Quantum Max Cut on a triangle-free graph with 12 vertices and 18 edges, with weights

On 12 qubits, hᵢⱼ = (1 − SWAPᵢⱼ)/2 projects on a singlet. Bound the top eigenvalue λ of Σ w hᵢⱼ over the 18 edges:
w = 3 on 1–4, 5–8, 6–7, 11–12
w = 2 on 1–2, 2–3, 2–6, 3–4, 8–9, 9–10, 9–12, 10–11
w = 1 on 3–11, 4–5, 4–10, 5–6, 7–8, 7–11

Bounds are rounded outwards (lower ones down, upper ones up). Percentages come from the printed bounds, and the share of λ that the matching achieves is rounded down.

Any state's score bounds λ from below. A maximum cut, {1,3,6,8,10,12} | {2,4,5,7,9,11}, misses 4–5, 7–11, and scores 32/2 as a product state. Singlets on the matching 1–4, 2–3, 5–8, 6–7, 9–10, 11–12 leave 1/4 on the other edges, and score 16 + 18/4 = 20.5.

From above, a star of d edges has Σh ≤ (d+1)/2, so the positive parts of 2⟨h⟩ − 1 form a fractional matching. Its dual, yᵢ + yⱼ ≥ w with y = 3 on {8,12}, 2 on {1,3,6,10} and 1 on {4,7} (0 elsewhere), gives λ ≤ (34 + 16)/2 = 25.

Squares of Hermitian operators are nonnegative, and expand by h² = h and {hᵢⱼ, hᵢₖ} = (hᵢⱼ + hᵢₖ − hⱼₖ)/2. Images are under (1 12)(2 9)(3 10)(4 11)(5 7)(6 8).
  (5 − 3(h₁,₂ + h₂,₃) − h₂,₆)² = 25 − 15(h₁,₂ + h₂,₃) − 6h₂,₆ − 4.5h₁,₃ − 1.5(h₁,₆ + h₃,₆), weight 20, 2 images
  (7 − 5h₁,₄ − 3h₃,₄ − (h₄,₅ + h₄,₁₀))² = 49 − 32.5h₁,₄ − 22.5h₃,₄ − 8.5(h₄,₅ + h₄,₁₀) − 7.5h₁,₃ − 2.5(h₁,₅ + h₁,₁₀) − 1.5(h₃,₅ + h₃,₁₀) − 0.5h₅,₁₀, weight 4, 2 images
  (10 − 7h₁,₄ − 4h₃,₄ − 2(h₄,₅ + h₄,₁₀))² = 100 − 63h₁,₄ − 42h₃,₄ − 23(h₄,₅ + h₄,₁₀) − 14h₁,₃ − 7(h₁,₅ + h₁,₁₀) − 4(h₃,₅ + h₃,₁₀) − 2h₅,₁₀, weight 5, 2 images
  (7 − 2h₂,₆ − h₅,₆ − 6h₆,₇)² = 49 − 17h₂,₆ − 9h₅,₆ − 39h₆,₇ − h₂,₅ − 6h₂,₇ − 3h₅,₇, weight 4, 2 images
  (8 − 2(h₂,₆ + h₅,₆) − 7h₆,₇)² = 64 − 19(h₂,₆ + h₅,₆) − 49h₆,₇ − 2h₂,₅ − 7(h₂,₇ + h₅,₇), weight 6, 2 images
The weighted sum is ≥ 0, with constant 2×20×25 + 2×4×49 + 2×5×100 + 2×4×49 + 2×6×64 = 3552. Dropping non-edges, each coefficient of −h should reach 150w:
  1–2, 9–12: 20×15 = 300
  1–4, 11–12: 4×32.5 + 5×63 = 445, short by 5 each
  2–3, 9–10: 20×15 = 300
  2–6, 8–9: 20×6 + 4×17 + 6×19 = 302
  3–4, 10–11: 4×22.5 + 5×42 = 300
  3–11, 4–10: 4×8.5 + 5×23 = 149, short by 1 each
  4–5, 7–11: 4×8.5 + 5×23 = 149, short by 1 each
  5–6, 7–8: 4×9 + 6×19 = 150
  5–8, 6–7: 4×39 + 6×49 = 450
Since h ≤ 1, λ ≤ (3552 + 14)/150 < 23.7734.

Diagonalization certifies 22.6396 ≤ λ ≤ 22.6397. Measured from the lower end, the stars are 10% off and these squares 5.0%. At level k of a hierarchy, a semidefinite program finds the best sum of squares of degree-k polynomials in Paulis or swaps:
  Pauli level 1 (36 moments): λ ≤ 31.0522, 37% off
  swap level 1 (801 moments, 0.3 s): λ ≤ 22.7100, 0.31% off
  Pauli level 2 (801 moments, 0.8 s): λ ≤ 22.6625, 0.10% off

Uncertified ⟨h⟩ at swap level 1 (in brackets, the top eigenstate), for one edge of each symmetry class: 0.66 (0.65) on 1–2, 0.81 (0.82) on 1–4, 0.79 (0.80) on 2–3, 0.41 (0.40) on 2–6, 0.65 (0.66) on 3–4, 0.38 (0.34) on 3–11, 0.30 (0.27) on 4–5, 0.40 (0.39) on 5–6, 0.94 (0.95) on 5–8. The relaxation puts 17.505 on the 55 pairs within {1…9,11,12}, where a total spin ≥ 1/2 allows (11 − 1)(11 + 3)/8 = 17.5. That constraint with its symmetry images gains almost nothing.

Total spin 6 scores 0. For each lower total spin S, the top eigenvalue, and its bound from swap level 1 with ⟨hS²⟩ = S(S+1)⟨h⟩ imposed:
  S = 5, irrep [11,1], dimension 12 − 1 = 11: x/2 ≈ 5.578, where x⁴ − 29x³ + 288x² − 1104x + 1248 = 0; bound 5.897
  S = 4, irrep [10,2], dimension 66 − 12 = 54: 10.727; bound 11.543
  S = 3, irrep [9,3], dimension 220 − 66 = 154: 15.207; bound 16.259
  S = 2, irrep [8,4], dimension 495 − 220 = 275: 18.905; bound 19.689
  S = 1, irrep [7,5], dimension 792 − 495 = 297: 20.967; bound 21.853
  S = 0, irrep [6,6], dimension 924 − 792 = 132: 22.640; bound 22.702
Only S = 0 has a bound reaching λ.

By the printed squares alone, the matching achieves 20.5/23.7734 ≥ 86.2% of λ.